Spectral gap of a quantum graph with ten vertices and 16 wires

The wires are EG of length 1; AC, BF, BG, CE, DE, FG, HJ of length 2; AB, AD, CI, FI, GH, HI of length 3; CF, DI of length 4. The Hamiltonian is −d²/dx², with ψ continuous and outgoing slopes that add up to zero at each vertex, so λ₁ = 0. Bound the gap λ₂. Which wire's length matters most?

Bounds are rounded outwards (lower ones down, upper ones up). Percentages and ratios come from the printed bounds.

Cutting HJ disconnects the graph, so rearrangement compares it only with an interval of the same length 41 (Nicaise): λ₂ ≥ π²/1681 ≥ 0.00587.

From above, take ψ linear on each wire, with A = −4, B = −2, C = −3, D = −3, E = −2, F = −1, G = 0, H = 9, I = 2, J = 12.

wire | ℓ | ∫ψ′² | ∫ψ | ∫ψ²
AB | 3 | 4/3 | −9 | 28
AC | 2 | 1/2 | −7 | 74/3
AD | 3 | 1/3 | −21/2 | 37
BF | 2 | 1/2 | −3 | 14/3
BG | 2 | 2 | −2 | 8/3
CE | 2 | 1/2 | −5 | 38/3
CF | 4 | 1 | −8 | 52/3
CI | 3 | 25/3 | −3/2 | 7
DE | 2 | 1/2 | −5 | 38/3
DI | 4 | 25/4 | −2 | 28/3
EG | 1 | 4 | −1 | 4/3
FG | 2 | 1/2 | −1 | 2/3
FI | 3 | 3 | 3/2 | 3
GH | 3 | 27 | 27/2 | 81
HI | 3 | 49/3 | 33/2 | 103
HJ | 2 | 9/2 | 21 | 222
all | 41 | 919/12 | −5/2 | 567

With its mean removed, λ₂ ≤ (919/12)/(567 − (−5/2)²/41) = 37679/278889 ≤ 0.1352.

On all such functions, ∫ψ′² − 0.132∫ψ² has the diagonal (0.8147, 1.025, 1.099, 0.6873, 1.78, 1.099, 1.981, 0.8147, 0.678, 0.412) and the off-diagonals −1.022 for ℓ = 1, −0.544 for ℓ = 2, −0.3993 for ℓ = 3 and −0.338 for ℓ = 4. Of its pivots 0.815, 0.830, 0.650, 0.278, −1.09, 2.07, 3.63, 0.771, 0.951, 0.0082, one is negative, so these functions' gap exceeds 0.132. The rest of a general ψ vanishes at the vertices, adds its energy without a cross term, and costs at least π²/16. By Cauchy–Schwarz, 1/λ₂ ≤ 1/0.132 + 16/π², so λ₂ ≥ 0.1087. Dividing the wires into equal elements, the same two arguments give:

length | nodes | lower | upper | width/upper | time
1 | 35 | 0.1250 | 0.1267 | 1.3% | 3 ms
1/2 | 76 | 0.12526 | 0.12567 | 0.33% | 5 ms
1/4 | 158 | 0.125315 | 0.125416 | 0.081% | 20 ms
1/8 | 322 | 0.125328 | 0.125354 | 0.021% | 80 ms

On a wire of length ℓ, a solution of energy k² is fixed by its end values, which allows an exact count. The number of levels below k² is Σ⌊kℓ/π⌋ plus the number of negative Gaussian pivots of the vertex matrix with diagonal Σ cot kℓ and off-diagonals −1/sin kℓ.

Here every kℓ is below π, so only the pivots count.

k | pivots, A to J | count
0.35402 | 2.28, 2.32, 1.76, 0.639, −5.16, 5.04, 9.19, 2.14, 2.59, 3.9×10⁻⁵ | 1
0.35403 | 2.28, 2.32, 1.76, 0.639, −5.16, 5.04, 9.18, 2.14, 2.59, −5.0×10⁻⁵ | 2

The count alone gives 0.1253301 ≤ λ₂ ≤ 0.1253373, and its lower bound is 21 times the first one.

Shortening a wire cannot lower λ₂. Here each in turn loses a length of 1/2.

wire | trial ψ at its vertices | new λ₂ ≥ | new λ₂ ≤ | change of midpoint
GH | 0, 9 | 0.13672 | 0.13673 | +9.1%
HI | 9, 2 | 0.13480 | 0.13481 | +7.6%
CI | −3, 2 | 0.12729 | 0.12730 | +1.6%
DI | −3, 2 | 0.12662 | 0.12663 | +1.0%
FI | −1, 2 | 0.12622 | 0.12623 | +0.71%
HJ | 9, 12 | 0.13932 | 0.13933 | +11%
AB | −4, −2 | 0.12697 | 0.12698 | +1.3%
BG | −2, 0 | 0.12661 | 0.12662 | +1.0%
CF | −3, −1 | 0.12597 | 0.12598 | +0.51%
EG | −2, 0 | 0.12766 | 0.12767 | +1.9%
AC | −4, −3 | 0.12707 | 0.12708 | +1.4%
AD | −4, −3 | 0.12701 | 0.12702 | +1.3%
BF | −2, −1 | 0.12583 | 0.12584 | +0.40%
CE | −3, −2 | 0.12599 | 0.12600 | +0.53%
DE | −3, −2 | 0.12610 | 0.12611 | +0.62%
FG | −1, 0 | 0.12573 | 0.12574 | +0.32%

Among these, the largest rise is 11%, for HJ.